Classical spins with Dzyaloshinskii–Moriya terms on the honeycomb lattice, with J₁ and D₁

The infinite honeycomb lattice consists of the integer points (x, y) with x − y not divisible by 3, with metric R² = x² + xy + y². Each site has a classical unit vector S in three dimensions, and each pair of class 1 has the energy J₁ S·S′ + D₁ n·(S×S′). For the separation (x, y) from S to S′, n is the shortest integer vector along (x + y, −x, −y).

class | R² | example | pairs per site
1 | 1 | (1,0) to (0,1) | 3/2

Bound the ground-state energy per site, E₀, for (J₁, D₁) = (−3, −2), (1, 5), (3, −5) and (−6, 5).

Decimal bounds are rounded outwards (lower ones down, upper ones up). Gaps come from the printed bounds.

The Luttinger–Tisza method relaxes |S| = 1 on every site to ⟨|S|²⟩ = 1 on average. The energy is then a quadratic form in Fourier modes, so E₀ ≥ min λ(k), where λ is the lowest eigenvalue of Λ = ½ Σ M e^(ik·r), summed over the separations r from one sublattice to another, with M the matrix of a bond S·MS′. Here k·r = ux + vy, and the sublattices are those of (0,1) and (1,0). The nonzero upper entries are
Λ(1x,2x) = Λ(1y,2y) = Λ(1z,2z) = (1/2)J₁(e^(i(u−v)) + e^(iv) + e^(−iu))
Λ(1x,2y) = (1/2)D₁(e^(i(u−v)) − e^(iv))
Λ(1x,2z) = (1/2)D₁(e^(i(u−v)) − e^(−iu))
Λ(1y,2x) = −(1/2)D₁(e^(i(u−v)) − e^(iv))
Λ(1y,2z) = (1/2)D₁(e^(iv) − e^(−iu))
Λ(1z,2x) = −(1/2)D₁(e^(i(u−v)) − e^(−iu))
Λ(1z,2y) = −(1/2)D₁(e^(iv) − e^(−iu))

Symmetric points of the zone, with some exact eigenvalues, are:
k₁ = (0°, 0°): −3J₁/2 (×3), 3J₁/2 (×3)
k₂ = (120°, 0°): −3D₁/2 (×2), 0 (×2), 3D₁/2 (×2)
k₃ = (120°, 60°): −J₁/2, J₁/2, and four more

For (−3, −2), the largest singular value of M is √17 in class 1, so term by term E₀ ≥ −(3/2)·√17 ≥ −6.19.
In floating point, λ = −9/2, −3, −3.2016 at the symmetric points. The least found is −5.3787, at k = (39.7°, 0°). A grid of N steps along each reciprocal period misses at most B(2π/N)²/8, where B sums bounds on Λ's second derivatives in those phases. With B = 38/9, the grids N = 8, 64, 8192 (refined only where needed, in interval arithmetic) have the least λ = −5.3629, −5.3786, −5.37865, and so prove E₀ ≥ −5.69, −5.3837, −5.3787, in 0.9 s.
Noncoplanar spins, optimized in the 18-site cell with periods (3,−3), (3,6) (directions not listed), have energies per site, coupling by coupling, of (−3.7932, −1.5854) and E ≤ −5.3786. So −5.3787 ≤ E₀ ≤ −5.3786. Relative to the size of the upper bound, the gaps were 15% (terms) and 0.0019% (Luttinger–Tisza, all from the grid and rounding).

For (1, 5), the largest singular value of M is √51 in class 1, so term by term E₀ ≥ −(3/2)·√51 ≥ −10.72.
Here λ = −3/2, −15/2, −7.0887 at the symmetric points. The least found is −7.5606, at k = (105.6°, 0°). With B = 56/9, the grids N = 8, 64, 8192 have the least λ = −7.5023, −7.56003, −7.56056, and so prove E₀ ≥ −7.99, −7.5676, −7.5606, in 0.2 s. The eigenvector there is elliptical, with axis ratio 0.70 on the first sublattice.
Noncoplanar spins, optimized in the 8-site cell with periods (3,0), (−2,4) (directions not listed), have energies (−0.39995, −7.05918) and E ≤ −7.4591. So −7.5606 ≤ E₀ ≤ −7.4591. The gaps were 44% (terms) and 1.4% (Luttinger–Tisza).

For (3, −5), the largest singular value of M is √59 in class 1, so term by term E₀ ≥ −(3/2)·√59 ≥ −11.53.
Here λ = −9/2, −15/2, −7.2284 at the symmetric points. The least found is −8.5309, at k = (70.8°, 0°). With B = 68/9, the grids N = 8, 64, 8192 have the least λ = −8.5121, −8.5304, −8.53086, and so prove E₀ ≥ −9.10, −8.5396, −8.5309, in 0.2 s.
Noncoplanar spins, optimized in the 10-site cell with periods (3,−3), (1,4) (directions not listed), have energies (−2.30835, −6.21580) and E ≤ −8.5241. So −8.5309 ≤ E₀ ≤ −8.5241. The gaps were 35% (terms) and 0.080% (Luttinger–Tisza).

For (−6, 5), the largest singular value of M is √86 in class 1, so term by term E₀ ≥ −(3/2)·√86 ≥ −13.92.
Here λ = −9, −15/2, −7.6811 at the symmetric points. The least found is −11.6047, at k = (46.7°, 0°). With B = 86/9, the grids N = 8, 64, 8192 have the least λ = −11.6013, −11.6030, −11.60467, and so prove E₀ ≥ −12.34, −11.6146, −11.6047, in 0.5 s.
Noncoplanar spins, optimized in the 30-site cell with periods (3,−3), (6,9) (directions not listed), have energies (−6.98706, −4.61533) and E ≤ −11.6023. So −11.6047 ≤ E₀ ≤ −11.6023. The gaps were 20% (terms) and 0.021% (Luttinger–Tisza).